The best shape of cluster for the Hubbard model on the square lattice of staggered dimers at n = 1

Spin-½ electrons move on an infinite two-dimensional lattice with sites A and B in each cell. Each cell's bonds, with the far end's cell offset in brackets, are of three types:
  α (dimers): A–B, with t = 1
  β (between dimers): B–A(1,0), B–A(0,1), with t = 0.8
  γ (between dimers): B–A(1,1), with t = 0.8
Each site has four bonds.

  H = −Σ_bonds t T_ij + Σ_sites (U/2) q_i²,

with T_ij = Σ_σ (c†_iσ c_jσ + h.c.) and q_i = n_i − 1. Here U = 6. There is n = 1 electron per site, and e is the ground-state energy per site.

Which of these clusters of four sites gives the highest lower bound on e? Sites are named by position, so B10 is site B of cell (1,0).
  (a) A00 B00 B01 A11
  (b) B00 A01 B01 A12
  (c) A00 B00 A01 A11
  (d) B00 A01 B01 A11

Bounds are rounded outwards (lower ones down, upper ones up). Gaps come from the printed numbers.

Averaging a ground state over the lattice's symmetries keeps its energy and gives equivalent terms equal means. All sites are equivalent. So if a cluster operator h has the same total coefficient, for each type of term, as one cell of H, then 2e = ⟨h⟩, which is at least the lowest level λ of h over all sectors of particle number and Sᶻ. Particle–hole symmetry makes a chemical potential unnecessary. A cluster's means refer to the lowest state of h, or to a mixture if there are several. A cell has one α bond, two β bonds and one γ bond, so with the sites numbered as listed, equal weights are:
cluster | bonds | shape | weight of a bond (α, β, γ) | of a site
(a) | α 12, β 34, γ 24 | path | 1, 2, 1 | 1/2
(b) | α 23, β 12, γ 34 | path | 1, 2, 1 | 1/2
(c) | α 12, β 23, γ 24 | star | 1, 2, 1 | 1/2
(d) | α 23, β 12 34, γ 14 | 4-ring | 1, 1, 1 | 1/2

Upper bounds come from trial states. Uncorrelated sites, filled at random so as to minimize just the on-site terms, have energy 0. A Hartree–Fock state (local spins up to 0.43, hardly any net spin) gives e ≤ −0.4459. Separate strips holding 7/8 of the bonds, in matrix-product states of bond dimension 120, give e ≤ −0.4578. A gap is the distance from a lower bound to −0.4578, relative to the energy 0.4578 gained over the uncorrelated sites.

N lists the particle numbers in one optimal mixture, with uncertified probabilities.
cluster | equal weights | optimized weights | gap | N | seconds
(a) | −1.6077 | −1.5853 | 246% | 4 | <0.1
(b) | −1.5137 | −1.4668 | 220% | 4 | <0.1
(c) | −1.2901 | −1.0159 | 122% | 3 (0.10), 4 (0.80), 5 (0.10) | <0.1
(d) | −0.9730 | −0.9680 | 111% | 4 | <0.1

Cluster (d) is best either way. Here a cluster with more bonds always gives the better optimized bound. Reweighting helps (c) most, by 0.2742.

The weights of (a) round to
  h = −T_12 − 1.6 T_34 − 0.8 T_24 + 0.24 q_1² + 2.09 q_2² + 0.91 q_3² + 2.76 q_4².
With 0, 1, 2, … electrons the lowest levels are about 6.00, 2.01, −0.79, −2.27, −3.171, −2.27, −0.79, 2.01, 6.00. The proved minimum gives e ≥ −3.1706/2 = −1.5853.

The weights of (c) round to
  h = −T_12 − 1.6 T_23 − 0.8 T_24 + 5.02 q_2² + 0.98 q_3².
The levels are about 6.00, 0.17, −1.92, −2.032, −2.032, −2.032, −1.92, 0.17, 6.00. The proved minimum gives e ≥ −2.0318/2 = −1.0159.

For (d), h is the sum over rows of the coefficient times the average of the operators.
operators | equal share | mean at equal shares (uncertified) | optimized coefficient, rounded
q_i², total 6:
  q_1², q_4² | 1/2 | 0.14 | 2.53
  q_2², q_3² | 1/2 | 0.18 | 3.47
The terms that leave no choice add −T_23 − 1.6(T_12 + T_34)/2 − 0.8 T_14.
The levels are about 6.00, 2.73, 0.01, −1.02, −1.936, −1.02, 0.01, 2.73, 6.00. The proved minimum gives e ≥ −1.9360/2 = −0.9680. Equal weights let ⟨q_2²⟩ exceed ⟨q_1²⟩ by 0.04, and the optimum brings both to about 0.16.

The gap 0.5102 of (d) splits among the terms of H by the difference of their uncertified means:
term | coefficient per site | mean in the bound | in the best trial state | part of the gap
T_ij on α bonds | −0.5 | 1.1092 | 0.7912 | 0.159
T_ij on β bonds | −0.8 | 0.5833 | 0.3327 | 0.200
T_ij on γ bonds | −0.4 | 1.0939 | 0.3813 | 0.285
q_i² | 3 | 0.1636 | 0.1188 | −0.134

Two shapes can share H, each adding its own λ. Pairing (d) with (c) gives −0.9530, with (b) −0.9661 and with (a) −0.9662.

Result: −0.9530 ≤ e ≤ −0.4578, a gap of 108%. The lower bound comes from pairing (d) with (c), by a separate certificate that is not shown. The best mean-field energy found, −0.4459, is too high by 0.0119 to 0.5071.

With U tripled, the optimized bounds become (a) −0.7233, (b) −0.6421, (c) −0.3848 and (d) −0.4501, so now (c) is best.